Temple's bound by hand for the lowest S level of charges −3, −1, +9 with masses 4, 1, ∞

Particles 1, 2 and 3 have charges −3, −1, +9 and masses 4, 1, ∞, and move in continuous space. With ħ = 1,
H = p₁²/8 + p₂²/2 − 27/r₁ − 9/r₂ + 3/r₁₂,
where r₁ and r₂ are measured from particle 3.
The S sector has L = 0 and even parity. Its continuum starts at E∞ = −1458, the 1s energy of the pair (1, 3). Enclose its lowest level E₁ with a single exponential, relative to the binding energy B = E∞ − E₁.

Bounds are rounded outwards (lower ones down, upper ones up). Gaps and the final percentages come from the printed numbers.

The next level. Removing the positive term 3/r₁₂ lowers the first levels to −1498.5 (1s1s), −1468.125 (1s2s) and −1462.5 (1s3s). On 1s1s and 1s2s, r₁₂ has the matrix D ≈ [0.1674, −0.06192; −0.06192, 0.6669], and by Cauchy–Schwarz 1/r₁₂ is at least the operator that is D⁻¹ on them and 0 elsewhere (Bazley's projection). Adding 3D⁻¹ to their energies gives [−1479.941, 1.723; 1.723, −1463.467], with eigenvalues −1480.12 and −1463.29. 1s3s and the higher states stay put, so, rounding down, E₂ ≥ −1463.3. With no level in between, (H − E₁)(H + 1463.3) ≥ 0, which is Temple's E₁ ≥ ⟨H⟩ − σ²/(−1463.3 − ⟨H⟩) for a state with ⟨H⟩ < −1463.3 and variance σ².

An uncorrelated function. Take φ = exp(−108r₁ − 6r₂), with θᵢ the angle at particle i:
Hφ/φ = −1476 − 3/r₂ + 3/r₁₂.
Here ⟨1/r₂⟩ = 6 and ⟨1/r₁₂⟩ = 40932/6859, so ⟨H⟩ ≈ −1476.000 − 18.000 + 17.903 = −1476.097, which rounds up to −1476.09. Also ⟨1/r₁₂²⟩ ≈ 70.08, ⟨1/r₂²⟩ = 72 and ⟨1/(r₂r₁₂)⟩ = 23976/361. The covariances of 1/r₂ and 1/r₁₂ are
[36.00, 30.61; 30.61, 34.47].
Weighted by the coefficients in Hφ/φ, the diagonal gives 324.0 + 310.2 and the cross terms −551.0, so σ² ≈ 83.2. Subtracting 83.2/12.79 gives −1482.60 ≤ E₁ ≤ −1476.09.

A correlated function. Take φ = exp(−108r₁ − 6r₂ + 0.2r₁₂):
Hφ/φ = −1476.025 − 3/r₂ + 2.75/r₁₂ + 5.4 cos θ₁ + 1.2 cos θ₂.
Here ⟨1/r₂⟩ ≈ 5.801, ⟨1/r₁₂⟩ ≈ 5.770, ⟨cos θ₁⟩ ≈ 0.05527 and ⟨cos θ₂⟩ ≈ 0.9949, so ⟨H⟩ ≈ −1476.025 − 17.403 + 15.868 + 0.298 + 1.194 = −1476.068, which rounds up to −1476.06. The covariances of 1/r₂, 1/r₁₂, cos θ₁ and cos θ₂ are
[33.69, 28.75, 0.2662, −0.09134; 28.75, 32.23, −0.004904, −0.08827; 0.2662, −0.004904, 0.3327, −8.173e-4; −0.09134, −0.08827, −8.173e-4, 8.274e-4].
Weighted by the coefficients in Hφ/φ, the diagonal gives 303.2 + 243.7 + 9.7 + 0.001 and the cross terms −483.1, so σ² ≈ 73.5. Subtracting 73.5/12.76 gives −1481.83 ≤ E₁ ≤ −1476.06.

For scale, a separate calculation with 111 Hylleraas terms gives −1476.1107 ≤ E₁ ≤ −1476.1091, whose upper end gives B ≈ 18.1. These are several choices of exp(−αr₁ − βr₂ + γr₁₂), some tuned on a coarse grid:
choice | α, β, γ | E₁ ≤ | σ² | E₁ ≥ | gap/B
hydrogenic | 108, 9, 0 | −1471.80 | 673 | −1551.0 | 4.4
tuned for ⟨H⟩ at γ = 0 | 108, 6, 0 | −1476.09 | 83.2 | −1482.60 | 0.36
tuned for Temple at γ = 0 | 108, 6, 0 | −1476.09 | 83.2 | −1482.60 | 0.36
tuned for ⟨H⟩ | 108, 6, 0 | −1476.09 | 83.2 | −1482.60 | 0.36
tuned for Temple | 108, 6, 0.2 | −1476.06 | 73.5 | −1481.83 | 0.32
exact cusps | 108, 9, 2.4 | −1475.27 | 1390 | −1592 | 6.4

One more term, ψ = (1 + t f) exp(−108r₁ − 6r₂ + 0.2r₁₂), with t chosen for the lower bound:
f | t | E₁ ≤ | σ² | E₁ ≥ | gap/B
r₁₂² | −0.17 | −1476.08 | 70.45 | −1481.60 | 0.30
r₁r₂ cos θ₃ | 0.48 | −1476.07 | 68.4 | −1481.43 | 0.30
r₂² | 4.4 | −1474.08 | 70.61 | −1480.64 | 0.36
The table leaves out f = r₁₂, (r₁ − r₂)², r₁r₂, r₁, r₂ and (r₁₂ − r₂), each of which removes under 3% of the lower bound's error. For f = r₂², in Lehmann's form, E₁ ≥ −1463.3 + ‖(H + 1463.3)ψ‖²/⟨ψ|H + 1463.3|ψ⟩ ≈ −1463.3 − (236.54 + 30.504t + 1.7875t²)/(12.769 + 2.1575t + 0.058280t²), which at t = 4.4 is at least −1480.64.

Measured from −1476.1091, that function's upper bound is 11% of B higher and its lower bound 25% lower, against 120% without repulsion. Bazley's small matrix itself gives E₁ ≥ −1480.2, which is 23% lower, and so beats every Temple bound from these one- and two-term functions.